Model of an ion on its second red and first blue sidebands with a Kerr term: bounds on ⟨a†a⟩

A doublet (σz = ±1, σ₊ = σ₋† = |↑⟩⟨↓|) couples to an untruncated oscillator a. In units of a's quantum,
H = a†a + 0.1σz + 0.05a†²a² + 0.2(a²σ₊ + a†²σ₋) + 0.6(a†σ₊ + aσ₋).
Enclose ⟨a†a⟩ in the lowest of the states that H connects to |0,↓⟩ (no quanta).

Bounds are rounded outwards (lower ones down, upper ones up), and pivots are rounded down. Widths come from the printed numbers.

a²σ₊ annihilates |0,↓⟩, and a†σ₊ and a†²σ₋ alternately generate |0,↓⟩, |1,↑⟩, |3,↓⟩, |4,↑⟩, |6,↓⟩, …. In this chain d(n) = ⟨n|H|n⟩ and β(n) = ⟨n−1|H|n⟩², counting sites from 0.
|3j,↓⟩: d(2j) = 3j − 0.1 + 0.05(3j)(3j−1) = 0.45j² + 2.85j − 0.1, β(2j) = 0.04(3j)(3j−1).
|3j+1,↑⟩: d(2j+1) = (3j+1) + 0.1 + 0.05(3j+1)(3j) = 0.45j² + 3.15j + 1.1, β(2j+1) = 0.36(3j+1).
Thus d = −0.1, 1.1, 3.2, 4.7, 7.4, 9.2, 12.5, 14.6, … and β = 0, 0.36, 0.24, 1.44, 1.2, 2.52, 2.88, 3.6, ….

The lowest state is a trial state for H + εa†a, whose lowest level therefore obeys E(ε) ≤ E(0) + ε⟨a†a⟩. So E(0) is needed from above, and E(±ε) from below. The state ψ = (200, −87, 13, −3) has Σψ² = 47747 and Σdψ² = −4000 + 8325.9 + 540.8 + 42.3 = 4909, and the links subtract 2(17400√0.36 + 1131√0.24 + 39√1.44) ≥ 22081.7, so ⟨H⟩ ≤ (4909 − 22081.7)/47747 ≤ −0.3596. Its own value of a†a, (7569 + 507 + 36)/47747 ≈ 0.170, is no bound.

For ε = 0.05, d(2j) = 0.45j² + 3j − 0.1 and d(2j+1) = 0.45j² + 3.3j + 1.15. For any weight q > 0, a link can lower the energy by at most qψ(n)² + (β/q)ψ(n−1)², by a completed square. So H ≥ diag R, with R(n) = d(n) − q(n) − β(n+1)/q(n+1) and q(0) = 0. The weights q(2j) = 3j and q(2j+1) = 3j+1 give
R(2j) = 0.45j² + 3j − 0.1 − 3j − 0.36 = 0.45j² − 0.46,
R(2j+1) = 0.45j² + 3.3j + 1.15 − (3j+1) − 0.04(3j+2) = 0.45j² + 0.18j + 0.07.
Beyond site 3, R(n) ≥ R(4) = 1.34 ≥ x = −0.3517, so there the pivots of H − x, eliminated inwards by p(n) = d(n) − x − β(n+1)/p(n+1), are at least q(n). From q(4) = 6, rounding down:
p(3): 5.2517 − 1.2/6 → 5.0517
p(2): 3.7017 − 1.44/5.0517 → 3.4166
p(1): 1.5017 − 0.24/3.4166 → 1.4314
p(0): 0.2517 − 0.36/1.4314 → 0.0001
All are positive, so E(0.05) ≥ −0.3517.

For ε = −0.05, d(2j) = 0.45j² + 2.7j − 0.1 and d(2j+1) = 0.45j² + 3j + 1.05. The same q gives R(2j) = 0.45j² − 0.3j − 0.46 and R(2j+1) = 0.45j² − 0.12j − 0.03. Beyond site 3, R(n) ≥ R(4) = 0.74 ≥ x = −0.3685, and from q(4) = 6:
p(3): 4.8685 − 1.2/6 → 4.6685
p(2): 3.4185 − 1.44/4.6685 → 3.11
p(1): 1.4185 − 0.24/3.11 → 1.3413
p(0): 0.2685 − 0.36/1.3413 → 0.0001
So E(−0.05) ≥ −0.3685.

Hence ⟨a†a⟩ ≥ (−0.3517 + 0.3596)/0.05 = 0.158 and ⟨a†a⟩ ≤ (−0.3596 + 0.3685)/0.05 = 0.178. With more digits in the energies, and ⟨a†a⟩ ≈ 0.169 as the scale:
last site kept | ε | lower | upper | width/⟨a†a⟩
1 | ±0.1 | 0.02 | 1.12 | 6.5
1 | ±0.01 | −1.07 | 1.38 | 14
1 | ±0.001 | −12.1 | 12.4 | 145
3 | ±0.1 | 0.158 | 0.181 | 0.14
3 | ±0.01 | 0.163 | 0.174 | 0.065
3 | ±0.001 | 0.127 | 0.211 | 0.50
6 | ±0.1 | 0.158 | 0.180 | 0.13
6 | ±0.01 | 0.1676 | 0.1698 | 0.013
6 | ±0.001 | 0.16857 | 0.16879 | 0.0013

The curvature −E″(0) ≈ 0.21 adds about 0.21|ε| to the width at small ε, while errors in the energies are divided by |ε|. From the row with last site 6 and ε = ±0.001, 0.16857 ≤ ⟨a†a⟩ ≤ 0.16879.